# Anderson's bound from overlapping clusters, with boundary terms: 6 electrons in 5 orbitals of 1,2,4-triazole with its C3–H7 bond stretched to 1.40 Å

1,2,4-triazole (C₂H₃N₃, SMILES c1nc[nH]n1, with its heavy atoms numbered from the left), with its C3–H7 bond stretched from 1.07 to 1.40 Å. Bond lengths in Å: N2–C3 1.31; C3–N4 1.35. We keep 6 electrons in 5 atom-centred combinations of RHF/6-31G orbitals, and freeze the other 30. They are 1 = p(C3), 2 = p(N4), 3 = sp(C3→H7), 4 = s(H7), 5 = p(N2). Only the Coulomb integrals (pp|qq) and the larger exchange integrals (pq|pq) are kept, and the mean field of the others is included in h.

H = Σ h_pq E_pq + ½ Σ (pq|rs) (E_pq E_rs − δ_qr E_ps), where E_pq = a†_p↑ a_q↑ + a†_p↓ a_q↓. It is defined by these rounded integrals, in units of 5 millihartree, with h_pq = h_qp and (pq|rs) = (qp|rs) = (rs|pq). Any others are zero.
h11 = −461, h22 = −426, h33 = −494, h44 = −363, h55 = −385, h12 = −34, h15 = −34, h25 = 10, h34 = −53
(11|11) = 117, (11|22) = 66, (11|33) = 116, (11|44) = 63, (11|55) = 66, (22|22) = 133, (22|33) = 61, (22|44) = 41, (22|55) = 48, (33|33) = 155, (33|44) = 86, (33|55) = 60, (44|44) = 148, (44|55) = 41, (55|55) = 126
(13|13) = 13

Proved bounds are rounded outwards, and the gaps between them come from the printed numbers. Means, estimates and other approximate numbers below are rounded one at a time, so a list of them can miss its exact total in the last digit, and one that shows as zero may just be small. The bounds and gains that are used to compare choices come from unrounded coefficients, so a proof with rounded ones can differ from them. Choices that are combined are tuned again together, so their gains do not simply add.

The aim is to bound the lowest energy E of 6 electrons from below. If H is a sum of terms H_c on small clusters, and each has the lowest level e_c, then every H_c − e_c is a sum of squares, and E ≥ Σ e_c. Let z1 = E_11 − 1 be the excess of electrons in orbital 1, S1 its spin, T12 = E_12 + E_21 a hop and P12 = (E_12² + E_21²)/2 a pair hop, and so on.

## A trial state

For an upper bound use a Gutzwiller state ψ. Start from the determinant with these molecular orbitals, given as unnormalized combinations of orbitals 1 to 5:
two electrons in each of (16, 50, 0, 0, −7), (0, 0, 25, 21, 0) and (13, −1, 0, 0, 25)
Expand it in occupations of the original orbitals, and multiply each term by g_p for every doubly occupied p, with g = (0.9, 0.65, 0.75, 0.75, 0.6).
Summing exactly over its determinants gives ⟨z⟩ ≈ (−0.07, 0.68, 0.13, −0.13, 0.40) and E ≤ −1722.04.

## Making H short-ranged

Choose a few clusters so that every hop and exchange integral lies in one, preferring those whose couplings are strong and share an orbital: A = {1, 2, 3}, B = {1, 2, 5}, C = {1, 3, 4} and D = {1, 3, 5}. We allow at most four clusters of three orbitals, and stop sooner if an extra one would add little in that respect.
In terms of the z, H has the constant −1487.5, the linear terms −98 z1 − 143.5 z2 − 100 z3 − 58 z4 − 107 z5, and the repulsion ½ Σ J_pq z_p z_q, with J_pq = (pp|qq) − ½ (pq|pq) for p ≠ q and J_pp = (pp|pp). An exchange integral also contributes (pq|pq)(P_pq − 2 S_p·S_q). The repulsion reaches beyond the clusters, so split it into a part that fits inside them and a long-ranged part W(z) that is a sum of squares when the charges add up to zero. The more is kept inside, the less is lost with W. Tuned numerically for clusters that share each term equally, and rounded, the part inside is
3.9 z1² + 44.6 z2² + 24.7 z3² + 46.1 z4² + 45.7 z5² − 9.4 z1 z2 + 9.2 z1 z3 − 15.8 z1 z4 − 5.8 z1 z5 + 9.8 z2 z5 + 5.9 z3 z4 − 2.4 z3 z5
Exact elimination shows that the rest, W, is nonnegative for charges that add up to zero. So W(z − m) ≥ 0 for m = (−0.1, 0.7, 0.1, −0.1, 0.4), which is near ⟨z⟩ and has the same sum as z. Dropping that square leaves W(z) − W(z − m), which has at most a constant and terms that are linear in z. Since Σ z = 1, we can also take a tuned chemical potential μ = −21.2 from every linear term and put it in the constant, which matters because the number of electrons in a cluster is not fixed. Then
H ≥ −1527.338 − 4.07 z1 − 81.9 z2 − 18.62 z3 + 2.85 z4 − 50.26 z5 + 3.9 z1² + 44.6 z2² + 24.7 z3² + 46.1 z4² + 45.7 z5² − 9.4 z1 z2 + 9.2 z1 z3 − 15.8 z1 z4 − 5.8 z1 z5 + 9.8 z2 z5 + 5.9 z3 z4 − 2.4 z3 z5 − 34 T12 − 26 S1·S3 + 13 P13 − 34 T15 + 10 T25 − 53 T34

## Equal shares

Divide each term about equally among the clusters that contain it:
HA = −z1 − 41 z2 − 6.2 z3 + z1² + 22.3 z2² + 8.2 z3² − 4.7 z1 z2 − 17 T12 + 3.1 z1 z3 − 8.7 S1·S3 + 4.3 P13
HB = −z1 − 40.9 z2 − 25.1 z5 + z1² + 22.3 z2² + 22.9 z5² − 4.7 z1 z2 − 17 T12 − 2.9 z1 z5 − 17 T15 + 9.8 z2 z5 + 10 T25
HC = −z1 − 6.2 z3 + 2.85 z4 + z1² + 8.2 z3² + 46.1 z4² + 3.1 z1 z3 − 8.7 S1·S3 + 4.3 P13 − 15.8 z1 z4 + 5.9 z3 z4 − 53 T34
HD = −1.07 z1 − 6.22 z3 − 25.16 z5 + 0.9 z1² + 8.3 z3² + 22.8 z5² + 3 z1 z3 − 8.6 S1·S3 + 4.4 P13 − 2.9 z1 z5 − 17 T15 − 2.4 z3 z5

| cluster | lowest level, rounded down, with its three best numbers of electrons |
| --- | --- |
| A | −33.27 with 3 (doublet); −33.32 with 4 (singlet); −26 with 5 (doublet) |
| B | −40.45 with 3 (doublet); −62.03 with 4 (singlet); −43.88 with 5 (doublet) |
| C | −84.85 with 2 (singlet); −84.87 with 3 (doublet); −84.84 with 4 (singlet) |
| D | −27.27 with 3 (doublet); −27.13 with 4 (singlet); −16.31 with 5 (doublet) |

So E ≥ −1527.338 − 33.32 − 62.03 − 84.87 − 27.27 = −1734.828.

## Where the clusters disagree

The bound can be low because we dropped a square, or because the separate ground states of the clusters fail to fit together into one state of all the electrons. To fit, they must at least agree about the orbitals that they share. We compare seven types of operator on those orbitals: charges, squared charges, products of charges, hops, spin couplings, pair hops and hops times charges, by which we mean (z_p + z_q) T_pq. Here are the means in those ground states, for up to three operators of each type, on which they differ most.

| operator | in each cluster | in ψ |
| --- | --- | --- |
| z1 | −0.54 in A, 0.05 in B, 0.00 in C, −0.32 in D | −0.07 |
| z2 | 0.59 in A, 0.62 in B | 0.68 |
| z3 | 0.95 in A, 0.05 in C, 0.00 in D | 0.13 |
| z1² | 0.62 in A, 0.41 in B, 0.00 in C, 0.42 in D | 0.42 |
| z2² | 0.62 in A, 0.66 in B | 0.70 |
| z3² | 1.00 in A, 0.39 in C, 0.00 in D | 0.37 |
| z1 z2 | −0.58 in A, −0.13 in B | −0.21 |
| T12 | 1.56 in A, 1.18 in B | 1.16 |
| S1·S2 | −0.28 in A, −0.15 in B | −0.14 |
| P12 | 0.21 in A, 0.12 in B | 0.11 |
| (z1 + z2) T12 | 0.00 in A, 0.48 in B | 0.43 |
| z1 z3 | −0.59 in A, 0.00 in C, 0.00 in D | −0.01 |
| S1·S3 | 0.00 in A, 0.02 in C, 0.05 in D | 0.00 |
| P13 | −0.24 in A, 0.00 in C, 0.00 in D | 0.00 |
| z1 z5 | −0.23 in B, −0.42 in D | −0.28 |
| T15 | 1.55 in B, 1.79 in D | 1.56 |
| S1·S5 | −0.30 in B, −0.42 in D | −0.30 |
| P15 | 0.22 in B, 0.28 in D | 0.21 |
| (z1 + z5) T15 | 0.34 in B, 0.00 in D | 0.29 |

Adding x times an operator to one cluster and taking it from another leaves the sum unchanged. To first order it raises the bound by x times the difference of the means, so it should be added where its mean is larger. But that holds only until another level of a cluster becomes its lowest, which can be almost at once, as tuning μ tends to leave two levels nearly tied. So the means are only a guide. Even operators that aren't in H can be moved.

Here is the bound when some types of operator may be moved in the best way, with μ and the split of the repulsion tuned again each time (computed, not proved). With exactly equal shares it is about −1734.70, and all the types together would give about −1723.08. To find which of them matter, add them one at a time, best first. Stop at four, or once all the rest would gain less than 1 millihartree or 8% of the remaining gap to the upper bound. Besides rounding, two things can make a proof fall short of these bounds: its tuning favours small coefficients, and leaves W a safety margin.

Alone: charges, −1725.11; squared charges, −1732.10; products of charges, −1727.06; hops, −1731.83; spin couplings, −1731.69; pair hops, −1733.78; hops times charges, −1729.75. Take the charges.

Adding next: squared charges, −1724.82; products of charges, −1724.70; hops, −1725.03; spin couplings, −1724.49; pair hops, −1724.51; hops times charges, −1725.08. Take the spin couplings.

Adding next: squared charges, −1724.03; products of charges, −1724.16; hops, −1724.36; pair hops, −1723.48; hops times charges, −1724.37. Take the pair hops.

Adding next: squared charges, −1723.23; products of charges, −1723.47; hops, −1723.45; hops times charges, −1723.39. Take the squared charges.

## A second bound

Tuned again for that choice, and rounded, the part inside is
−1.5 z1² + 46.6 z2² + 22.4 z3² + 43 z4² + 43.3 z5² − 13.7 z1 z2 + 4.2 z1 z3 − 18.3 z1 z4 − 13.6 z1 z5 − 4 z2 z3 + 8.5 z2 z5 − 5 z3 z5
Exact elimination shows that the new W is also nonnegative for charges that add up to zero. With the same m, and μ = −9.6,
H ≥ −1515.301 − 10.37 z1 − 95.81 z2 − 27.01 z3 − 9.03 z4 − 59.55 z5 − 1.5 z1² + 46.6 z2² + 22.4 z3² + 43 z4² + 43.3 z5² − 13.7 z1 z2 + 4.2 z1 z3 − 18.3 z1 z4 − 13.6 z1 z5 − 4 z2 z3 + 8.5 z2 z5 − 5 z3 z5 − 34 T12 − 26 S1·S3 + 13 P13 − 34 T15 + 10 T25 − 53 T34

Letting the charges, spin couplings, pair hops and squared charges move, and rounding, gives
HA = −4.2 z1 − 47.9 z2 + 2.8 z3 + 1.9 z1² + 23.3 z2² + 0.2 z3² − 6.8 z1 z2 − 17 T12 + 0.7 S1·S2 − 3.4 P12 + 1.4 z1 z3 − 4 z2 z3
HB = 4.4 z1 − 47.91 z2 − 29.8 z5 − 5.2 z1² + 23.3 z2² + 24.9 z5² − 6.9 z1 z2 − 17 T12 − 0.7 S1·S2 + 3.4 P12 − 6.8 z1 z5 − 17 T15 + 1.7 P15 + 8.5 z2 z5 + 10 T25
HC = −2.2 z1 − 31.6 z3 − 9.03 z4 + 0.5 z1² + 21.9 z3² + 43 z4² + 1.4 z1 z3 − 23.3 S1·S3 + 12.4 P13 − 18.3 z1 z4 − 53 T34
HD = −8.37 z1 + 1.79 z3 − 29.75 z5 + 1.3 z1² + 0.3 z3² + 18.4 z5² + 1.4 z1 z3 − 2.7 S1·S3 + 0.6 P13 − 6.8 z1 z5 − 17 T15 − 1.7 P15 − 5 z3 z5

| cluster | lowest level, rounded down, with its three best numbers of electrons |
| --- | --- |
| A | −33.77 with 2 (singlet); −33.78 with 3 (doublet); −33.79 with 4 (singlet) |
| B | −48.51 with 3 (doublet); −67.21 with 4 (singlet); −52.94 with 5 (doublet) |
| C | −80.37 with 2 (singlet); −80.37 with 3 (doublet); −80.34 with 4 (singlet) |
| D | −26.78 with 3 (doublet); −26.79 with 4 (singlet); −26.74 with 5 (doublet) |

So E ≥ −1515.301 − 33.79 − 67.21 − 80.37 − 26.79 = −1723.461.

The lower bound is at most 1.43 below the upper bound. Evaluating each nonnegative part in ψ shows where that slack lies.

| part | slack |
| --- | --- |
| the dropped square W(z − m) | 0.10 |
| cluster A, above its lowest level | 0.10 |
| cluster B, above its lowest level | 0.02 |
| cluster C, above its lowest level | 0.92 |
| cluster D, above its lowest level | 0.29 |

## Result

So, rounding outwards, −1723.47 ≤ E ≤ −1722.04 is proved for this Hamiltonian. The window is 1.43 wide (about 7.2 millihartree). Diagonalizing in floating point gives E ≈ −1722.83, which isn't part of the proof.

# The same method for 8 electrons in 7 orbitals of malononitrile with its C3–C4 bond stretched to 3.60 Å

Malononitrile (C₃H₂N₂, SMILES N#CCC#N, with its heavy atoms numbered from the left), with its C3–C4 bond stretched from 1.45 to 3.60 Å. Bond lengths in Å: C4–N5 1.14; C3–H7 1.10. We keep 8 electrons in 7 atom-centred combinations of RHF/6-31G* orbitals, and freeze the other 26. They are 1 = p(C3→C4), 2 = sp(C4→C3), 3 = sp(C3→H7), 4 = s(H7), 5 = sp(N5), 6 = pz(C4), 7 = pz(N5). Only the Coulomb integrals (pp|qq) and the larger exchange integrals (pq|pq) are kept, and the mean field of the others is included in h. Off-diagonal elements of h that are smaller than 40 millihartree are dropped.

H = Σ h_pq E_pq + ½ Σ (pq|rs) (E_pq E_rs − δ_qr E_ps), where E_pq = a†_p↑ a_q↑ + a†_p↓ a_q↓. It is defined by these rounded integrals, in units of 10 millihartree, with h_pq = h_qp and (pq|rs) = (qp|rs) = (rs|pq). Any others are zero.
h11 = −199, h22 = −254, h33 = −218, h44 = −178, h55 = −292, h66 = −244, h77 = −276, h12 = −6, h13 = −5, h14 = 4, h25 = 4, h34 = −40, h67 = −20
(11|11) = 56, (11|22) = 19, (11|33) = 57, (11|44) = 35, (11|55) = 11, (11|66) = 16, (11|77) = 12, (22|22) = 61, (22|33) = 17, (22|44) = 15, (22|55) = 26, (22|66) = 54, (22|77) = 30, (33|33) = 81, (33|44) = 50, (33|55) = 10, (33|66) = 14, (33|77) = 11, (44|44) = 82, (44|55) = 9, (44|66) = 13, (44|77) = 10, (55|55) = 76, (55|66) = 32, (55|77) = 65, (66|66) = 63, (66|77) = 38, (77|77) = 74
(13|13) = 6, (26|26) = 8, (57|57) = 9

The aim is to bound the lowest energy E of 8 electrons from below.

## A trial state

For an upper bound use a Gutzwiller state ψ. Start from the determinant with these molecular orbitals, given as unnormalized combinations of orbitals 1 to 7:
two electrons in each of (8, 20, 0, −1, 0, 0, 0), (1, 0, 20, 19, 0, 0, 0), (2, −1, 0, 0, 20, 0, 0) and (0, 0, 0, 0, 0, 19, 20)
Expand it in occupations of the original orbitals, and multiply each term by g_p for every doubly occupied p, with g = (0.4, 0.3, 0.95, 0.7, 0.95, 0.7, 0.7).
Summing exactly over its determinants gives ⟨z⟩ ≈ (−0.21, 0.21, 0.16, −0.16, 0.99, −0.03, 0.03) and E ≤ −1296.73.

## Making H short-ranged

Choose a few clusters so that every hop and exchange integral lies in one, preferring those whose couplings are strong and share an orbital: A = {1, 2, 3}, B = {1, 3, 4}, C = {2, 5, 7}, D = {2, 6, 7} and F = {5, 6, 7}. We allow at most five clusters of three orbitals, and stop sooner if an extra one would add little in that respect.
In terms of the z, H has the constant −1128.5, the linear terms −24 z1 − 66.5 z2 − 21.5 z3 − 5 z4 − 105.5 z5 − 49.5 z6 − 77.5 z7, and the repulsion ½ Σ J_pq z_p z_q, with J_pq = (pp|qq) − ½ (pq|pq) for p ≠ q and J_pp = (pp|pp). An exchange integral also contributes (pq|pq)(P_pq − 2 S_p·S_q). The repulsion reaches beyond the clusters, so split it into a part that fits inside them and a long-ranged part W(z) that is a sum of squares when the charges add up to zero. Tuned numerically for clusters that share each term equally, and rounded, the part inside is
17.4 z1² + 11.2 z2² + 0.4 z3² − 3.5 z4² + 1.8 z5² − 2.5 z6² + 7.2 z7² + 3.5 z1 z2 + 14.1 z1 z3 − 6.6 z1 z4 + 1.4 z2 z3 − 4.1 z2 z5 + 0.1 z2 z6 − 11 z2 z7 − 34.4 z3 z4 − 6.7 z5 z6 + 3.8 z5 z7 − 18.4 z6 z7
Exact elimination shows that the rest, W, is nonnegative for charges that add up to zero. So W(z − m) ≥ 0 for m = (−0.2, 0.2, 0.2, −0.2, 1, 0, 0), which is near ⟨z⟩ and has the same sum as z. Dropping that square leaves W(z) − W(z − m), which has at most a constant and terms that are linear in z. Since Σ z = 1, we can also take a tuned chemical potential μ = −20.6 from every linear term and put it in the constant, which matters because the number of electrons in a cluster is not fixed. Then
H ≥ −1189.996 + 6.12 z1 − 11.06 z2 + 3.4 z3 + 18.36 z4 − 8.48 z5 + 16.78 z6 + 5.8 z7 + 17.4 z1² + 11.2 z2² + 0.4 z3² − 3.5 z4² + 1.8 z5² − 2.5 z6² + 7.2 z7² + 3.5 z1 z2 + 14.1 z1 z3 − 6.6 z1 z4 + 1.4 z2 z3 − 4.1 z2 z5 + 0.1 z2 z6 − 11 z2 z7 − 34.4 z3 z4 − 6.7 z5 z6 + 3.8 z5 z7 − 18.4 z6 z7 − 6 T12 − 5 T13 − 12 S1·S3 + 6 P13 + 4 T14 + 4 T25 − 16 S2·S6 + 8 P26 − 40 T34 − 18 S5·S7 + 9 P57 − 20 T67

## Equal shares

Divide each term about equally among the clusters that contain it:
HA = 3.1 z1 − 3.7 z2 + 1.7 z3 + 8.7 z1² + 3.7 z2² + 0.2 z3² + 3.5 z1 z2 − 6 T12 + 7 z1 z3 − 2.5 T13 − 6 S1·S3 + 3 P13 + 1.4 z2 z3
HB = 3.02 z1 + 1.7 z3 + 18.36 z4 + 8.7 z1² + 0.2 z3² − 3.5 z4² + 7.1 z1 z3 − 2.5 T13 − 6 S1·S3 + 3 P13 − 6.6 z1 z4 + 4 T14 − 34.4 z3 z4 − 40 T34
HC = −3.7 z2 − 4.2 z5 + 1.9 z7 + 3.7 z2² + 0.9 z5² + 2.4 z7² − 4.1 z2 z5 + 4 T25 − 5.5 z2 z7 + 1.9 z5 z7 − 9 S5·S7 + 4.5 P57
HD = −3.66 z2 + 8.4 z6 + 1.9 z7 + 3.8 z2² − 1.3 z6² + 2.4 z7² + 0.1 z2 z6 − 16 S2·S6 + 8 P26 − 5.5 z2 z7 − 9.2 z6 z7 − 10 T67
HF = −4.28 z5 + 8.38 z6 + 2 z7 + 0.9 z5² − 1.2 z6² + 2.4 z7² − 6.7 z5 z6 + 1.9 z5 z7 − 9 S5·S7 + 4.5 P57 − 9.2 z6 z7 − 10 T67

| cluster | lowest level, rounded down, with its three best numbers of electrons |
| --- | --- |
| A | −10.4 with 2 (singlet); −10.41 with 3 (doublet); −10.41 with 4 (singlet) |
| B | −58 with 1 (doublet); −64.31 with 2 (singlet); −67.75 with 3 (doublet) |
| C | −7.33 with 3 (doublet); −6.81 with 4 (triplet); −7.4 with 5 (doublet) |
| D | −18.4 with 1 (doublet); −17.27 with 3 (doublet); −18.33 with 4 (singlet) |
| F | −18.38 with 1 (doublet); −19.05 with 2 (singlet); −19.07 with 4 (singlet) |

So E ≥ −1189.996 − 10.41 − 67.75 − 7.4 − 18.4 − 19.07 = −1313.026.

## Where the clusters disagree

The bound can be low because we dropped a square, or because the separate ground states of the clusters fail to fit together into one state of all the electrons. Here are the means in those ground states, for up to three operators of each type, on which they differ most.

| operator | in each cluster | in ψ |
| --- | --- | --- |
| z2 | 0.54 in A, 1.00 in C, 0.00 in D | 0.21 |
| z6 | −1.00 in D, 0.08 in F | −0.03 |
| z7 | 0.00 in C, −1.00 in D, −0.07 in F | 0.03 |
| z2² | 0.59 in A, 1.00 in C, 0.00 in D | 0.23 |
| z6² | 1.00 in D, 0.39 in F | 0.33 |
| z7² | 0.00 in C, 1.00 in D, 0.39 in F | 0.33 |
| z1 z3 | −0.50 in A, −0.01 in B | −0.04 |
| T13 | 0.51 in A, 0.09 in B | 0.13 |
| S1·S3 | −0.03 in A, 0.02 in B | 0.00 |
| P13 | −0.13 in A, 0.00 in B | 0.00 |
| (z1 + z3) T13 | 0.16 in A, −0.09 in B | −0.02 |
| z5 z7 | 0.00 in C, −0.08 in F | 0.03 |
| P57 | 0.00 in C, −0.07 in F | 0.00 |
| z6 z7 | 1.00 in D, −0.38 in F | −0.33 |
| T67 | 0.00 in D, 1.93 in F | 1.88 |
| S6·S7 | 0.00 in D, −0.46 in F | −0.50 |
| P67 | 0.00 in D, 0.37 in F | 0.33 |

Here is the bound when some types of operator may be moved in the best way, with μ and the split of the repulsion tuned again each time (computed, not proved). With exactly equal shares it is about −1312.81, and all the types together would give about −1298.99.

Alone: charges, −1305.09; squared charges, −1308.48; products of charges, −1310.52; hops, −1312.28; spin couplings, −1312.48; pair hops, −1312.17; hops times charges, −1312.68. Take the charges.

Adding next: squared charges, −1302.23; products of charges, −1303.85; hops, −1304.41; spin couplings, −1305.02; pair hops, −1304.88; hops times charges, −1305.03. Take the squared charges.

Adding next: products of charges, −1300.19; hops, −1301.35; spin couplings, −1301.84; pair hops, −1302.03; hops times charges, −1302.21. Take the products of charges.

Adding next: hops, −1299.41; spin couplings, −1299.75; pair hops, −1300.04; hops times charges, −1300.19. Take the hops.

## A second bound

Tuned again for that choice, and rounded, the part inside is
27.2 z1² + 12.9 z2² + 39.4 z3² + 40.9 z4² + 27.6 z5² + 16.3 z6² + 25.6 z7² + 0.7 z1 z2 + 54.4 z1 z3 + 36.4 z1 z4 + z2 z3 − 1.7 z2 z5 + 17.3 z2 z6 + 1.3 z2 z7 + 48.8 z3 z4 + 6.6 z5 z6 + 38.8 z5 z7 + 11.6 z6 z7
Exact elimination shows that the new W is also nonnegative for charges that add up to zero. With the same m, and μ = −22.7,
H ≥ −1165.144 + 13.24 z1 − 12.52 z2 + 14.68 z3 + 30.18 z4 − 58.46 z5 + 2.14 z6 − 29.56 z7 + 27.2 z1² + 12.9 z2² + 39.4 z3² + 40.9 z4² + 27.6 z5² + 16.3 z6² + 25.6 z7² + 0.7 z1 z2 + 54.4 z1 z3 + 36.4 z1 z4 + z2 z3 − 1.7 z2 z5 + 17.3 z2 z6 + 1.3 z2 z7 + 48.8 z3 z4 + 6.6 z5 z6 + 38.8 z5 z7 + 11.6 z6 z7 − 6 T12 − 5 T13 − 12 S1·S3 + 6 P13 + 4 T14 + 4 T25 − 16 S2·S6 + 8 P26 − 40 T34 − 18 S5·S7 + 9 P57 − 20 T67

Letting the charges, squared charges, products of charges and hops move, and rounding, gives
HA = 14.8 z1 − 12.8 z2 + 0.6 z3 + 26.7 z1² + 11.3 z2² − 0.5 z3² + 0.7 z1 z2 − 6 T12 + 3.5 z1 z3 − T13 − 6 S1·S3 + 3 P13 + z2 z3
HB = −1.56 z1 + 14.08 z3 + 30.18 z4 + 0.5 z1² + 39.9 z3² + 40.9 z4² + 50.9 z1 z3 − 4 T13 − 6 S1·S3 + 3 P13 + 36.4 z1 z4 + 4 T14 + 48.8 z3 z4 − 40 T34
HC = 0.5 z2 − 35.2 z5 − 18.5 z7 + 0.5 z2² + 10 z5² + 0.8 z7² − 1.7 z2 z5 + 4 T25 − 1.4 z2 z7 + 19 z5 z7 − 9 S5·S7 + 4.5 P57
HD = −0.22 z2 + 1.1 z6 + 1.7 z7 + 1.1 z2² + 10 z6² + 18.2 z7² + 17.3 z2 z6 − 16 S2·S6 + 8 P26 + 2.7 z2 z7 + 5.1 z6 z7 − 16.3 T67
HF = −23.26 z5 + 1.04 z6 − 12.76 z7 + 17.6 z5² + 6.3 z6² + 6.6 z7² + 6.6 z5 z6 + 19.8 z5 z7 − 9 S5·S7 + 4.5 P57 + 6.5 z6 z7 − 3.7 T67

| cluster | lowest level, rounded down, with its three best numbers of electrons |
| --- | --- |
| A | −6.36 with 2 (singlet); −6.39 with 3 (doublet); −6.36 with 4 (singlet) |
| B | −67.44 with 2 (singlet); −67.41 with 3 (doublet); −67.36 with 4 (singlet) |
| C | −25.91 with 2 (singlet); −25.95 with 5 (doublet); −26 with 6 (singlet) |
| D | −23.98 with 2 (singlet); −24.05 with 3 (doublet); −24.05 with 4 (singlet) |
| F | −1.89 with 2 (singlet); −10.66 with 3 (doublet); −10.62 with 4 (singlet) |

So E ≥ −1165.144 − 6.39 − 67.44 − 26 − 24.05 − 10.66 = −1299.684.

The lower bound is at most 2.96 below the upper bound.

| part | slack |
| --- | --- |
| the dropped square W(z − m) | 0.10 |
| cluster A, above its lowest level | 0.56 |
| cluster B, above its lowest level | 0.38 |
| cluster C, above its lowest level | 0.54 |
| cluster D, above its lowest level | 1.18 |
| cluster F, above its lowest level | 0.19 |
| rounding of the total and of the rows above | 0.01 |

## Result

So, rounding outwards, −1299.69 ≤ E ≤ −1296.73 is proved for this Hamiltonian. The window is 2.96 wide (about 30 millihartree). Diagonalizing in floating point gives E ≈ −1298.27, which isn't part of the proof.